Stark shift of 3-methoxyfuran at 5 kV/cm

Treat 3-methoxyfuran (SMILES COc1ccoc1), with the dihedral C(also bonded to H and O)–C–O–C near 180°, as a rigid rotor with principal axes a, b and c, ignoring nuclear spin and any torsion or inversion (whose tunnelling can average away a component of a real dipole). Its calculated dipole (B3LYP/def2-SVPD) is 1.15 D along the a axis and 1.59 D along the b axis. With no angular momentum about the field, a state is a function of the field's direction n = (x, y, z) in the frame (a, b, c). In GHz, with its rounded rotational constants, a coupling of 0.5034 per D·kV/cm and L = −i n×∇ on the unit sphere,

H = 7.7 L_x² + 2 L_y² + 1.6 L_z² − 2.89x − 4y.

Bound its lowest eigenvalue E, and how well 5 kV/cm orients the dipole. All claims are about this model, not about experiment.

Bounds, including derived ones and any figure marked "at least", are rounded outwards (lower ones down, upper ones up), and the field term's minimum is rounded down. Gaps and percentages come from the printed bounds.

The field term alone gives E ≥ −4.93479. To use the kinetic energy, take Barta's bound E ≥ min Hψ/ψ with ψ = exp(k·n). The linear part of this local energy is (3.6k_x − 2.89)x + (9.3k_y − 4)y, when k_z = 0, and the rest is −7.7(n×k)_x² − 2(n×k)_y² − 1.6(n×k)_z². Cancelling the linear part, with k ≈ (0.803, 0.43, 0), proves E ≥ −2.72. The better choice k = (0.5, 0.33, 0) has

Hψ/ψ ≈ −1.09x − 0.931y − 0.1742x² + 0.528xy − 0.4y² − 1.3385z².

Add 1.339(x² + y² + z² − 1), which is zero, and complete the squares:

1.165(x + 0.2267y − 0.4679)² + 0.8792(y − 0.389)² + 0.00047z² − 1.727.

Done in exact fractions, this gives E ≥ −1.728.

From above, k = (0.65, 0.4, 0) has |⟨n⟩| = coth 2|k| − 1/(2|k|) = 0.444006, with |k| = 0.763217, and energy (0.444006/0.763217)(1.8·0.65² + 4.65·0.4² − 2.89·0.65 − 4·0.4). Hence E ≤ −1.148.

For a convergent ladder, keep the spherical harmonics up to J, and within the rest replace the field term by its minimum, about −4.93479. That lowers H and leaves only shell J + 1 coupled; higher shells lie above 1.6(J + 2)(J + 3) − 4.93479. At J = 0 the coupled levels solve E = −2.89²/[3(−1.335 − E)] − 4²/[3(4.365 − E)], the rest of shell 1 lies at 4.765, and the bound is the least of all these.

J | lower | Ritz (upper) | gap/|E| | time
0 | −2.8 | 0 | 241% | 6 ms
1 | −1.184 | −1.104 | 6.9% | 6 ms
2 | −1.15956 | −1.15879 | 0.066% | 5 ms
3 | −1.1594341 | −1.1594310 | 0.00027% | 6 ms
4 | −1.1594337 | −1.1594336 | 8.6×10⁻⁶% | 8 ms

So the exponentials miss E by 49% from below and 0.99% from above, and the ladder passes them at J = 1 and J = 2. Second-order perturbation theory, −(2.89²/3.6 + 4²/9.3)/3 = −1.347, is too low by at least 0.18. Harmonic libration about the field, with quanta 3.974 and 7.530, gives half their sum less 4.93479, or 0.817, too high by at least 1.9. Taken alone, the dipole along a gives [−0.68144, −0.68143] and the dipole along b gives [−0.55219, −0.55218]; their sum is too low by at least 0.074.

E is concave in the field, and its slope against the relative field is −√(2.89² + 4²)⟨cos⟩, for the angle between dipole and field. At 4.95 and 5.05 kV/cm it is at least −1.13902 and −1.17998, against at most −1.15943 midway. So (−1.13902 + 1.15943)/0.01 ≤ √(2.89² + 4²)⟨cos⟩ ≤ (−1.15943 + 1.17998)/0.01, and for 3-methoxyfuran ⟨cos⟩ lies in [0.4135, 0.4165]. The last Ritz state has ⟨n⟩ = (0.385, 0.234, 0), uncertified, for a dipole along (0.586, 0.811, 0). The next eigenvalue of this H, 3.6 above E without a field, lies in [3.607165, 3.607166] by the last row's matrices, which is 4.76659 to 4.76660 above it.

Gaps and ratios use the printed bounds unless stated. Intermediate decimals and uncertified values are each rounded from full precision. The comparisons with E use the table's best bounds, which are tighter than the worked exponentials'.